First hole band in a continuum model of twisted bilayer MoTe₂ at 3.7°

Take a moiré period of 5.5 nm and a mass of 0.6 mₑ, rounded so that a wave p = (h, j), in reciprocal vectors 60° apart, costs 110|p|² = 110(h² + hj + j²) meV. Summing over g = (1, 0), (−1, 1), (0, −1), and with illustrative couplings, one valley's holes see −30 Σ cos(g·r + 50°) in layer 1 and −30 Σ cos(g·r − 50°) in layer 2. Tunnelling out of layer 2 multiplies by −24 Σ exp(iq·r), over q = (−1/3, −1/3), (2/3, −1/3), (−1/3, 2/3). Bloch vector k has p = k + G + K in layer 1 and k + G − K in layer 2, with K = (1/3, 1/3). G is any reciprocal vector. With bands E₁(k) ≤ E₂(k) ≤ …, bound the first one's width W and the gap Δ = min E₂ − max E₁, and test whether the band is topological.

Bounds not marked as approximate are rounded outwards (lower ones down, upper ones up), scaled squared distances up and margins down. Percentages and bounds on W and Δ come from the printed numbers.

The potential is at least −57.9 and the tunnelling at most 72 in norm, so H ≥ 110|p|² − 129.9. Using that on the waves beyond a cutoff, in the Schur complement, gives a lower matrix to set against Ritz's. At Γ and ±K, combine each wave with its turns by 120°, which takes (1, 0) to (−1, 1), and by 240°, weighted by 1, ωᵐ and ω²ᵐ, with ω = exp(2πi/3). H conserves this rotation index m, and the waves with |p|² ≤ 1/3 give these small matrices:

k | m | layer: diagonal entry | size of coupling | lowest level ≤ | with more waves
Γ | 0 | 1: 110/3 − 30 cos 50° ≈ 17.383; 2: 110/3 − 30 cos 50° ≈ 17.383 | 48 | −30.61 | [−43.32, −43.31]
Γ | 1 | 1: 110/3 − 30 cos 170° ≈ 66.211; 2: 110/3 − 30 cos 170° ≈ 66.211 | 24 | 42.22 | [16.85, 16.86]
Γ | 2 | 1: 110/3 − 30 cos 290° ≈ 26.41; 2: 110/3 − 30 cos 290° ≈ 26.41 | 24 | 2.41 | [−1.65, −1.64]
K | 0 | 1: 110/3 − 30 cos 50° ≈ 17.38; 2: 0 | 24√3 | −33.77 | [−50.48, −50.47]
K | 1 | 1: 110/3 − 30 cos 290° ≈ 26.41 | – | 26.41 | [11.43, 11.44]
K | 2 | 1: 110/3 − 30 cos 170° ≈ 66.211 | – | 66.22 | [29.33, 29.34]

Inversion with the layers swapped gives −K the levels of K, with the same m. In the whole zone |k| ≤ 1/√3, and one lower matrix serves for all levels below 13 if the omitted waves lie higher:

waves | omitted waves at least | upper − lower for E₁ and E₂ at the corners
24 | 110(√(13/3) − 1/√3)² − 129.9 ≈ 119 | up to about 3.0
42 | 110(√(19/3) − 1/√3)² − 129.9 ≈ 284 | up to about 0.069
72 | 110(√(31/3) − 1/√3)² − 129.9 ≈ 635 | up to about 0.00029

The symmetry k → −k, the rotations and a mirror with complex conjugation leave 1/12 of the zone, a triangle with corners Γ = (0, 0), M = (1/2, 0) and K = (1/3, 1/3). Cut it into cells, and let μ ≤ E₁ be the lower matrix's least eigenvalue. For any point c, μ − 110|k − c|² is concave in k, so its least value at the corners bounds the whole cell. With rounded entries, four triangles give E₁ ≥ −52.42:

corners | μ there | c | 110 × squared distance to c | least difference
Γ, (1/4, 0), (1/6, 1/6) | −43.32, −46.87, −47.66 | (0.13, 0.11) | 4.77, 1.47, 0.73 | −48.39
(1/6, 1/6), (1/3, 1/12), K | −47.66, −49.07, −50.48 | (0.3, 0.25) | 3.95, 2.57, 1.20 | −51.68
(1/4, 0), M, (1/6, 1/6) | −46.87, −49.72, −47.66 | (0.37, 0.06) | 2.78, 1.40, 3.42 | −51.12
(1/3, 1/12), M, K | −49.07, −49.72, −50.48 | (0.41, 0.18) | 2.49, 2.68, 1.94 | −52.42

From above, freeze each cell's lowest state at its centre. Its energy is convex in k, so the corners prove E₁ ≤ −40.58:

corners | frozen state's energy there
Γ, (1/4, 0), (1/12, 1/12) | −40.58, −44.69, −44.39
(1/12, 1/12), (1/4, 0), (1/6, 1/6) | −43.92, −45.83, −46.81
(1/6, 1/6), M, K | −45.51, −46.65, −47.99
(1/4, 0), M, (1/6, 1/6) | −46.00, −47.51, −45.65

E₂ is bounded from below like E₁, after adding to the lower matrix a large multiple of the projector on the centre's lowest state, which has rank one. Conversely, E₁ ≤ −50.4753 at K, E₁ ≥ −43.3191 at Γ and E₂ ≤ −1.6420 at Γ, so Δ ≤ 41.6771 and W ≥ 7.1562. The slack is the distance to that, as a share of it. Now bisect the worst cell repeatedly, each half keeping its parent's bound if that is better. Here the corner values and distances aren't rounded.

triangles, at most | min E₁ ≥ | max E₁ ≤ | min E₂ ≥ | W ≤ | slack | time
4 | −52.41 | −40.58 | −3.18 | 11.83 | 65% | 0.1 s
16 | −50.537 | −43.318 | −1.643 | 7.219 | 0.88% | 0.6 s
64 | −50.4754 | −43.3183 | −1.6425 | 7.1571 | 0.013% | 1.1 s

So 7.1562 ≤ W ≤ 7.1571 and 41.6758 ≤ Δ ≤ 41.6771 meV. The band is isolated, with Δ/W ≥ 5.8, and has m = 0, 0 and 0 at Γ, K and −K. Up to sign, their sum is the Chern number modulo 3, so that is a multiple of 3, perhaps zero.

As the bias (half of which is added to layer 1, and half taken from the last layer) varies from its 0 meV, these are the lowest state's m and the least margin by which it lies below the next:

bias | Γ | K | −K
0 | 0, by 41 | 0, by 61 | 0, by 61
5 | 0, by 41 | 0, by 64 | 0, by 59
15 | 0, by 40 | 0, by 69 | 0, by 55
40 | 0, by 37 | 0, by 81 | 0, by 46
80 | 0, by 31 | 0, by 87 | 0, by 35